Young-diagram inequalities for an SU(4) strip with four sites, two triangles and one pendant site per cell

For each n ∈ ℤ, the sites aₙ, bₙ, cₙ and dₙ have four states (colours), P swaps two sites, and

H = Σₙ [2 [P(aₙ, bₙ) + P(bₙ, aₙ₊₁)] + P(aₙ, cₙ) + P(cₙ, aₙ₊₁) + P(bₙ, cₙ) + P(cₙ, dₙ)].

Bound the ground-state energy per cell, e, in exact rationals.

Bounds and percentage ranges are rounded outwards (lower ends down, upper ends up), but values after ≈ are rounded to the nearest. The gap and percentages come from the printed bounds.

Averaged over n, let x = ⟨P(aₙ, bₙ) + P(bₙ, aₙ₊₁)⟩/2, y = ⟨P(aₙ, cₙ) + P(cₙ, aₙ₊₁)⟩/2, z = ⟨P(bₙ, cₙ)⟩ and u = ⟨P(cₙ, dₙ)⟩, so that e = 4x + 2y + z + u. A block here is two groups of sites, with one coupling inside each and one between them. The sum P(A) of all swaps in a group equals Σ(column − row) over the boxes of its Young diagram, which has at most four rows and is written by row lengths. The swaps across are P(A; B) = P(A ∪ B) − P(A) − P(B), and α⊗β → γ gives the diagrams of A, B and A ∪ B. A block's lowest level, averaged over its images under the lattice's symmetries, is a linear inequality on the means, and a linear program combines these.

Single bonds give x ≥ −1, y ≥ −1, z ≥ −1 and u ≥ −1, so e ≥ −4 − 2 − 1 − 1 = −8. Such blocks of three or four gain nothing in x, y, z and u alone.

Blocks of up to five sites:
- P(b₁, c₁, b₂, c₂; a₂) is least for [211]⊗[1] → [2111], at −5 + 2 = −3, so x + y ≥ −3/2 (the last optimum had −2).
- 2P(a₁, c₁; b₁) − P(a₁, c₁) is least for [11]⊗[1] → [111], at 2(−3 + 1) − (−1) = −3, tied with [2]⊗[1] → [21], so 2x − y + 2z ≥ −3.
Then e = (1/2)x + (5/2)(x + y) + (1/2)(2x − y + 2z) + u ≥ −1/2 − 15/4 − 3/2 − 1 = −27/4 = −6.75. An optimal point is x = −1, y = −1/2, z = −3/4, u = −1. Such blocks of six gain nothing in x, y, z and u alone.

Bring in the uncoupled p = ⟨P(aₙ, aₙ₊₁)⟩, which must cancel in the end:
- 3P(a₁, c₁, a₂; b₁) − P(a₁, c₁, a₂) is least for [111]⊗[1] → [1111], at 3(−6 + 3) − (−3) = −6, tied with [21]⊗[1] → [211] and [3]⊗[1] → [31], so 6x − 2y + 3z − p ≥ −6.
- P(a₁, b₁, c₁, b₂, c₂; a₂) is least for [221]⊗[1] → [2211], at −5 + 2 = −3, tied with [311]⊗[1] → [3111], so 2x + 2y + p ≥ −3.
- 2P(a₁, a₂; b₁) − P(a₁, a₂) is least for [11]⊗[1] → [111], at 2(−3 + 1) − (−1) = −3, tied with [2]⊗[1] → [21], so 4x − p ≥ −3.
- P(a₁, b₁, d₁, a₂; c₁) is least for [211]⊗[1] → [2111], at −5 + 2 = −3, so 2y + z + u ≥ −3.
Then e = (2/13)(6x − 2y + 3z − p) + (8/13)(2x + 2y + p) + (6/13)(4x − p) + (7/13)(2y + z + u) + (6/13)u ≥ −12/13 − 24/13 − 18/13 − 21/13 − 6/13 = −81/13 ≈ −6.2308. An optimal point is x = −21/26, y = −15/26, z = −11/13, u = −1, p = −3/13.

Bring in the uncoupled q = ⟨P(bₙ, dₙ)⟩, which must cancel in the end:
- 2P(a₁, d₁, a₂; b₁, c₁) − P(b₁, c₁) is least for [111]⊗[2] → [2111], at 2(−5 + 3 − 1) − 1 = −7, tied with [21]⊗[11] → [2111] and [21]⊗[2] → [221], so 4x + 4y − z + 2u + 2q ≥ −7.
- 2P(b₁, d₁; c₁) − P(b₁, d₁) is least for [11]⊗[1] → [111], at 2(−3 + 1) − (−1) = −3, tied with [2]⊗[1] → [21], so 2z + 2u − q ≥ −3.
Then e = (1/9)(4x + 4y − z + 2u + 2q) + (1/9)(6x − 2y + 3z − p) + (5/9)(2x + 2y + p) + (4/9)(4x − p) + (1/3)(2y + z + u) + (2/9)(2z + 2u − q) ≥ −7/9 − 2/3 − 5/3 − 4/3 − 1 − 2/3 = −55/9 ≈ −6.1111. An optimal point is x = −7/9, y = −2/3, z = −25/27, u = −20/27, p = −1/9, q = −1/3.

All two-group blocks of up to six among seven consecutive sites (ordered a₁, b₁, c₁, d₁, a₂, …), with 17 unknowns, give e ≥ −6.0371 from 12 inequalities, a separate certificate that is not printed. The uncoupled p and q were picked with hindsight, by trying subsets of the means in this program's certificate.

From above, take products of antisymmetrized blocks. A swap is −1 inside one, and between blocks its mean is the chance of equal colours. Periods of 1, 2 and 3 cells were searched.
- Single sites, repeated every cell: give colour 1 to a₁, d₁, colour 2 to b₁ and colour 3 to c₁. Then x = 0, y = 0, z = 0 and u = 0, so e ≤ 0.
- Pairs, repeated every two cells: antisymmetrize a₁b₁ in colours {1, 2}, c₁d₁ in colours {3, 4}, a₂b₂ in colours {3, 4} and c₂d₂ in colours {1, 2}. Then x = (−2×1 + 2×0)/4 = −1/2, y = (2×0 + 2×1/2)/4 = 1/4, z = 0 and u = −1, so e ≤ −5/2 = −2.5.
- Up to four sites, repeated every cell: antisymmetrize a₁b₁c₁d₁ in a singlet. Then x = (−1 + 1/4)/2 = −3/8, y = (−1 + 1/4)/2 = −3/8, z = −1 and u = −1, so e ≤ −17/4 = −4.25.

Numerically, weighted clusters of 8 sites certify e ≥ −5.564 (0.6 s for the best cluster tried), and a matrix-product state of bond dimension 32 certifies e ≤ −5.082 (8 s). The gap between the rational bounds −6.0371 (from all two-group blocks) and −17/4 is 1.79, about 25% of the best upper bound's depth below the infinite-temperature energy of 2. By the numerical bounds, the rational lower bound's own error is 26 to 54% of that gap.

The matrix-product state has x = −0.6240, y = −0.4382, z = −0.9338, u = −0.7767, p = 0.0689 and q = −0.4784 (uncertified). Its excess over −55/9, which includes its own error, is the sum of each inequality's slack times its multiplier:

inequality | slack | multiplier | product
4x + 4y − z + 2u + 2q ≥ −7 | 1.1748 | 1/9 | 0.1305
6x − 2y + 3z − p ≥ −6 | 0.2621 | 1/9 | 0.0291
2x + 2y + p ≥ −3 | 0.9445 | 5/9 | 0.5247
4x − p ≥ −3 | 0.4351 | 4/9 | 0.1934
2y + z + u ≥ −3 | 0.4131 | 1/3 | 0.1377
2z + 2u − q ≥ −3 | 0.0574 | 2/9 | 0.0128

These products, from the rounded means, add up to 1.0282.

With coupling J on the y, z and u bonds, e = 4x + 2Jy + Jz + Ju. Leaving out the uncoupled pairs, the inequalities above give:

J | optimal x, y, z, u | e ≥
0 to 8/7 | −1, −1/2, −3/4, −1 | −4 − (11/4)J
8/7 to 8 | −13/14, −4/7, −6/7, −1 | −26/7 − 3J